The mixture A₆B₂ in a one-dimensional trap, with Gaussian forces

Six bosons A of mass 1 and two bosons B of mass 3 move in ℝ, each with p²/2m + ½mx² (ħ = ω = 1). A pair at distance r has V = 0.2 exp(−r²/4) for AA, V = 0.8 exp(−r²/4) for AB and V = 0 for BB. E is the ground-state energy.

Bounds, including those on the pairs' levels, are rounded outwards (lower ones down, upper ones up). The gap and percentages come from the printed numbers.

The total mass is 6 + 6 = 12. Post's identity makes H − 1/2 a sum of pair terms ½wp² + ½kr² + V, with k = mm′/12 and w = (m + m′)²/(12mm′). Bazley's projection certifies their levels.
pair | number | k | w | √(wk) | first order | level ≥
AA | 15 | 1/12 | 1/3 | 0.16667 | 0.0833 + 0.1633 | 0.2408
AB | 12 | 1/4 | 4/9 | 0.3333 | 0.1667 + 0.6928 | 0.8232
BB | 1 | 3/4 | 1/3 | 0.5000 | 0.2500 + 0 | 0.2500
So E ≥ 0.5 + 15 × 0.2408 + 12 × 0.8232 + 0.2500 = 14.2404.

The internal kinetic energy of A₆ and B₂ can be reshared, since any normalized mix of pᵢ − P/N, pⱼ − P′/N′ and two species' relative momentum is conjugate to r, with P and P′ their total momenta. A share s from N bosons of total mass M gives like pairs w = 4s/M, and n unlike pairs √w = Σ√(s(N − 1)²/Mn) + √((M + M′)²/12MM′n). A gives 0.7 (was 1/2) to AA and 0.3 (was 1/2) to AB; B gives 0.18 (was 1/2) to AB and 0.82 (was 1/2) to BB (0.29 s to optimize).
pair | w, rounded down | √(wk) | first order | level ≥
AA | 0.7 × 2/3 ≥ 0.46666 | 0.1972 | 0.0986 + 0.1585 | 0.2515
AB | [√(0.3 × 25/72) + √(0.18 × 1/72) + √(1/36)]² ≥ 0.29096 | 0.2697 | 0.1349 + 0.7100 | 0.8077
BB | 0.82 × 2/3 ≥ 0.54666 | 0.6403 | 0.3202 + 0 | 0.3201
Now E ≥ 0.5 + 15 × 0.2515 + 12 × 0.8077 + 0.3201 = 14.2850.

From above take exp(−½Σar²), with a = 0.063 for AA, 0.11 for AB and 0.83 for BB. A pair has ⟨r²⟩ = (1/2)R and ⟨exp(−r²/4)⟩ = (1 + R/4)^(−1/2), where R is its resistance in a network of conductances a. Modes within A have stiffness 6 × 0.063 + 2 × 0.11 = 0.598 and within B have stiffness 6 × 0.11 + 2 × 0.83 = 2.32. Energies are rounded up.
pair | R | (1/4)a(1/m + 1/m′) | (1/4)kR | ⟨V⟩ | all such pairs
AA | 2/0.598 ≈ 3.3445 | 0.03150 | 0.06968 | 0.14760 | 3.73170
AB | (5/6)/0.598 + (1/2)/2.32 + 1/1.320 ≈ 2.3666 | 0.03667 | 0.14792 | 0.63412 | 9.82452
BB | 2/2.32 ≈ 0.86207 | 0.13834 | 0.16164 | 0 | 0.29998
With the centre of mass, E ≤ 14.3562.

So 14.2850 ≤ E ≤ 14.3562. The gap 0.0712 is 0.73% of the trial state's Σ|⟨V⟩| = 9.82, and resharing closed 39% of Post's. Gaussians of the unrounded widths overshoot the reshared levels by totals of 0.0099 for AA, 0.0609 for AB and 0.0001 for BB, leaving 0.0003 for the trial state's extra kinetic energy and rounding.

Changing only AB gives:
V for AB | A's share to AB | Post | reshared | upper
−0.8 exp(−r²/4) | 0.87 | −2.158 | −1.950 | −1.938
0.4 exp(−r²/4) | 0.54 | 10.434 | 10.440 | 10.455
1.6 exp(−r²/4) | 0.64 | 19.992 | 20.014 | 21.420